Two-photon Rabi model with a Kerr term: bounds on ⟨a†a⟩

A doublet (σz = ±1, σ₊ = σ₋† = |↑⟩⟨↓|) couples to an untruncated oscillator a. In units of a's quantum,
H = a†a + σz + 0.05a†²a² + 0.6(a² + a†²)(σ₊ + σ₋).
Enclose ⟨a†a⟩ in the lowest of the states that H connects to |1,↓⟩ (one quantum).

Bounds are rounded outwards (lower ones down, upper ones up), and pivots are rounded down. Widths come from the printed numbers.

a²σ₊ annihilates |1,↓⟩, and a†²σ₊ and a†²σ₋ alternately generate |1,↓⟩, |3,↑⟩, |5,↓⟩, |7,↑⟩, |9,↓⟩, …. In this chain d(n) = ⟨n|H|n⟩ and β(n) = ⟨n−1|H|n⟩², counting sites from 0.
|4j+1,↓⟩: d(2j) = (4j+1) − 1 + 0.05(4j+1)(4j) = 0.8j² + 4.2j, β(2j) = 0.36(4j+1)(4j).
|4j+3,↑⟩: d(2j+1) = (4j+3) + 1 + 0.05(4j+3)(4j+2) = 0.8j² + 5j + 4.3, β(2j+1) = 0.36(4j+3)(4j+2).
Thus d = 0, 4.3, 5, 10.1, 11.6, 17.5, 19.8, 26.5, … and β = 0, 2.16, 7.2, 15.12, 25.92, 39.6, 56.16, 75.6, ….

The lowest state is a trial state for H + εa†a, whose lowest level therefore obeys E(ε) ≤ E(0) + ε⟨a†a⟩. So E(0) is needed from above, and E(±ε) from below. The state ψ = (200, −94, 66, −32, 17, −7, 3, −1) has Σψ² = 54564 and Σdψ² = 37994.8 + 21780 + 10342.4 + 3352.4 + 857.5 + 178.2 + 26.5 = 74531.8, and the links subtract 2(18800√2.16 + 6204√7.2 + 2112√15.12 + 544√25.92 + 119√39.6 + 21√56.16 + 3√75.6) ≥ 112383.2, so ⟨H⟩ ≤ (74531.8 − 112383.2)/54564 ≤ −0.6937. Its own value of a†a, (40000 + 26508 + 21780 + 7168 + 2601 + 539 + 117 + 15)/54564 ≈ 1.81, is no bound.

For ε = 0.05, d(2j) = 0.8j² + 4.4j + 0.05 and d(2j+1) = 0.8j² + 5.2j + 4.45. For any weight q > 0, a link can lower the energy by at most qψ(n)² + (β/q)ψ(n−1)², by a completed square. So H ≥ diag R, with R(n) = d(n) − q(n) − β(n+1)/q(n+1) and q(0) = 0. The weights q(2j) = 0.9(4j+1) and q(2j+1) = 0.9(4j+3) give, for n ≥ 1,
R(2j) = 0.8j² + 4.4j + 0.05 − 0.9(4j+1) − 0.4(4j+2) = 0.8j² − 0.8j − 1.65,
R(2j+1) = 0.8j² + 5.2j + 4.45 − 0.9(4j+3) − 0.4(4j+4) = 0.8j² + 0.15.
Beyond site 7, R(n) ≥ R(8) = 7.95 ≥ x = −0.6067, so there the pivots of H − x, eliminated inwards by p(n) = d(n) − x − β(n+1)/p(n+1), are at least q(n). From q(8) = 15.3, rounding down:
p(7): 27.8567 − 97.92/15.3 → 21.4567
p(6): 21.0567 − 75.6/21.4567 → 17.5333
p(5): 18.6567 − 56.16/17.5333 → 15.4536
p(4): 12.6567 − 39.6/15.4536 → 10.0941
p(3): 11.0567 − 25.92/10.0941 → 8.4888
p(2): 5.8567 − 15.12/8.4888 → 4.0755
p(1): 5.0567 − 7.2/4.0755 → 3.29
p(0): 0.6567 − 2.16/3.29 → 0.0001
All are positive, so E(0.05) ≥ −0.6067.

For ε = −0.05, d(2j) = 0.8j² + 4j − 0.05 and d(2j+1) = 0.8j² + 4.8j + 4.15. The same q gives R(2j) = 0.8j² − 1.2j − 1.75 and R(2j+1) = 0.8j² − 0.4j − 0.15. Beyond site 7, R(n) ≥ R(8) = 6.25 ≥ x = −0.7885, and from q(8) = 15.3:
p(7): 26.5385 − 97.92/15.3 → 20.1385
p(6): 19.9385 − 75.6/20.1385 → 16.1844
p(5): 17.7385 − 56.16/16.1844 → 14.2684
p(4): 11.9385 − 39.6/14.2684 → 9.1631
p(3): 10.5385 − 25.92/9.1631 → 7.7097
p(2): 5.5385 − 15.12/7.7097 → 3.5773
p(1): 4.9385 − 7.2/3.5773 → 2.9258
p(0): 0.7385 − 2.16/2.9258 → 0.0002
So E(−0.05) ≥ −0.7885.

Hence ⟨a†a⟩ ≥ (−0.6067 + 0.6937)/0.05 = 1.74 and ⟨a†a⟩ ≤ (−0.6937 + 0.7885)/0.05 = 1.896. With more digits in the energies, and ⟨a†a⟩ ≈ 1.81 as the scale:
last site kept | ε | lower | upper | width/⟨a†a⟩
3 | ±0.1 | 1.27 | 7.40 | 3.4
3 | ±0.01 | −2.56 | 6.19 | 4.8
3 | ±0.001 | −41.8 | 45.4 | 48
7 | ±0.1 | 1.69 | 1.99 | 0.17
7 | ±0.01 | 1.782 | 1.841 | 0.033
7 | ±0.001 | 1.66 | 1.96 | 0.17
13 | ±0.1 | 1.69 | 1.99 | 0.17
13 | ±0.01 | 1.796 | 1.825 | 0.016
13 | ±0.001 | 1.8087 | 1.8116 | 0.0016

The curvature −E″(0) ≈ 2.8 adds about 2.8|ε| to the width at small ε, while errors in the energies are divided by |ε|. From the row with last site 13 and ε = ±0.001, 1.8087 ≤ ⟨a†a⟩ ≤ 1.8116.